Low levels of the tanh-regularized Coulomb potential, bounded by tangent power laws

In the continuum in three dimensions, H = −½∇² + V(r) in atomic units, with V(r) = −tanh(0.1r)/r. A level (n,ℓ) has n radial nodes and angular momentum ℓ. Bound (0,0), (0,1), (0,2), (0,3), (2,0), (1,2), (0,4), (2,1) and (1,3), with errors relative to each level's binding energy.

Bounds are rounded outwards (lower ones down, upper ones up). Errors and gaps come from the printed numbers.

Here V′ = tanh(0.1r)/r² − (0.1 − 0.1 tanh²(0.1r))/r is positive, and V″ = 0.2/r² − 0.2 tanh²(0.1r)/r² − 0.02 tanh³(0.1r)/r + (0.02/r − 2/r³) tanh(0.1r). If V is a convex function of h(r), each tangent c + a h lies below V and bounds every level from below, by min–max. Concavity gives upper bounds. Any contact radius t is valid. The tables round the best t, and give the tangent's a and c, the level in the potential a h, and the bound that results. Errors are measured from the middle of the node count's intervals, in the last table.

For h = −1/r, rV″ + 2V′ = 0.02(1 − tanh²(0.1r)) tanh(0.1r) is positive, so V is convex in h. Then a = −0.1t + tanh(0.1t) + 0.1t tanh²(0.1t) and c = 0.1(tanh²(0.1t) − 1). The Coulomb levels give E ≥ c − 0.5a²/N², with N = n + ℓ + 1. This is best where t³V′ = t(−0.1t + tanh(0.1t) + 0.1t tanh²(0.1t)) equals N².
level | N | t | a | c | level of a h | lower | error
(0,0) | 1 | 6.8 | 0.14945 | −0.06501 | −0.01117 | −0.0762 | 12%
(0,1) | 2 | 10.6 | 0.3800 | −0.03827 | −0.01805 | −0.0564 | 11%
(0,2) | 3 | 14.6 | 0.6141 | −0.01942 | −0.02095 | −0.0404 | 8.5%
(0,3) | 4 | 19.7 | 0.8144 | −0.00749 | −0.02073 | −0.0283 | 6.0%
(2,0) | 3 | 14.6 | 0.6141 | −0.01942 | −0.02095 | −0.0404 | 58%
(1,2) | 4 | 19.7 | 0.8144 | −0.00749 | −0.02073 | −0.0283 | 21%
(0,4) | 5 | 27 | 0.942666 | −0.001790 | −0.017772 | −0.01957 | 2.9%
(2,1) | 4 | 19.7 | 0.8144 | −0.00749 | −0.02073 | −0.0283 | 40%
(1,3) | 5 | 27 | 0.9427 | −0.00179 | −0.01777 | −0.0196 | 11%

For h = r², rV″ − V′ = 0.3/r − 0.3 tanh²(0.1r)/r − 0.02 tanh³(0.1r) + (0.02 − 3/r²) tanh(0.1r) is negative, so V is concave in h. Then a = 0.05(−1 + 10 tanh(0.1t)/t + tanh²(0.1t))/t² and c = 0.05(1 − 30 tanh(0.1t)/t − tanh²(0.1t)). The oscillator gives E ≤ c + M√(0.5a), with M = 4n + 2ℓ + 3. This is best where t³V′ = t(−0.1t + tanh(0.1t) + 0.1t tanh²(0.1t)) equals 0.25M².
level | M | t | a | c | level of a h | upper | error
(0,0) | 3 | 8.7 | 0.0001969 | −0.09552 | 0.02977 | −0.0657 | 3.3%
(0,1) | 5 | 12.5 | 0.0001274 | −0.08777 | 0.03991 | −0.0478 | 6.1%
(0,2) | 7 | 17 | 0.00007357 | −0.07629 | 0.04246 | −0.0338 | 9.2%
(0,3) | 9 | 23 | 0.000036552 | −0.06195 | 0.03848 | −0.0234 | 12%
(2,0) | 11 | 31 | 0.000016295 | −0.04779 | 0.03140 | −0.0163 | 36%
(1,2) | 11 | 31 | 0.000016295 | −0.04779 | 0.03140 | −0.0163 | 31%
(0,4) | 11 | 31 | 0.000016295 | −0.04779 | 0.03140 | −0.0163 | 14%
(2,1) | 13 | 42 | 6.720×10⁻⁶ | −0.03565 | 0.02383 | −0.0118 | 42%
(1,3) | 13 | 42 | 6.720×10⁻⁶ | −0.03565 | 0.02383 | −0.0118 | 33%

A validated node count gives the true levels. They are shown with the gap between the best bounds above, the uncertified mean radius, and the local power 1 + rV″/V′ there:
level | E between | envelope gap | ⟨r⟩ | power
(0,0) | −0.06794 and −0.06793 | 15% | 8.51 | 1.11
(0,1) | −0.05091 and −0.05090 | 17% | 12.6 | 0.48
(0,2) | −0.03723 and −0.03722 | 18% | 17.1 | −0.08
(0,3) | −0.02670 and −0.02669 | 18% | 22.7 | −0.52
(2,0) | −0.02556 and −0.02555 | 94% | 28.2 | −0.77
(1,2) | −0.02346 and −0.02345 | 51% | 28.8 | −0.78
(0,4) | −0.019021 and −0.019020 | 17% | 30.1 | −0.82
(2,1) | −0.02026 and −0.02025 | 81% | 35.3 | −0.91
(1,3) | −0.01762 and −0.01761 | 44% | 36.9 | −0.93

Of the eight steps between these levels in order of energy, the envelopes prove (0,0) < (0,1), (0,1) < (0,2) and (0,2) < (0,3). Convexity in −1/r itself (Baumgartner–Grosse–Martin) puts (1,2) above (0,3), (2,1) above (1,2) and (1,3) above (0,4), in fact by 0.0032, 0.0032 and 0.0014. Concavity in r² puts (2,0) below (1,2), (1,2) below (0,4) and (2,1) below (1,3), in fact by 0.0021, 0.0044 and 0.0026.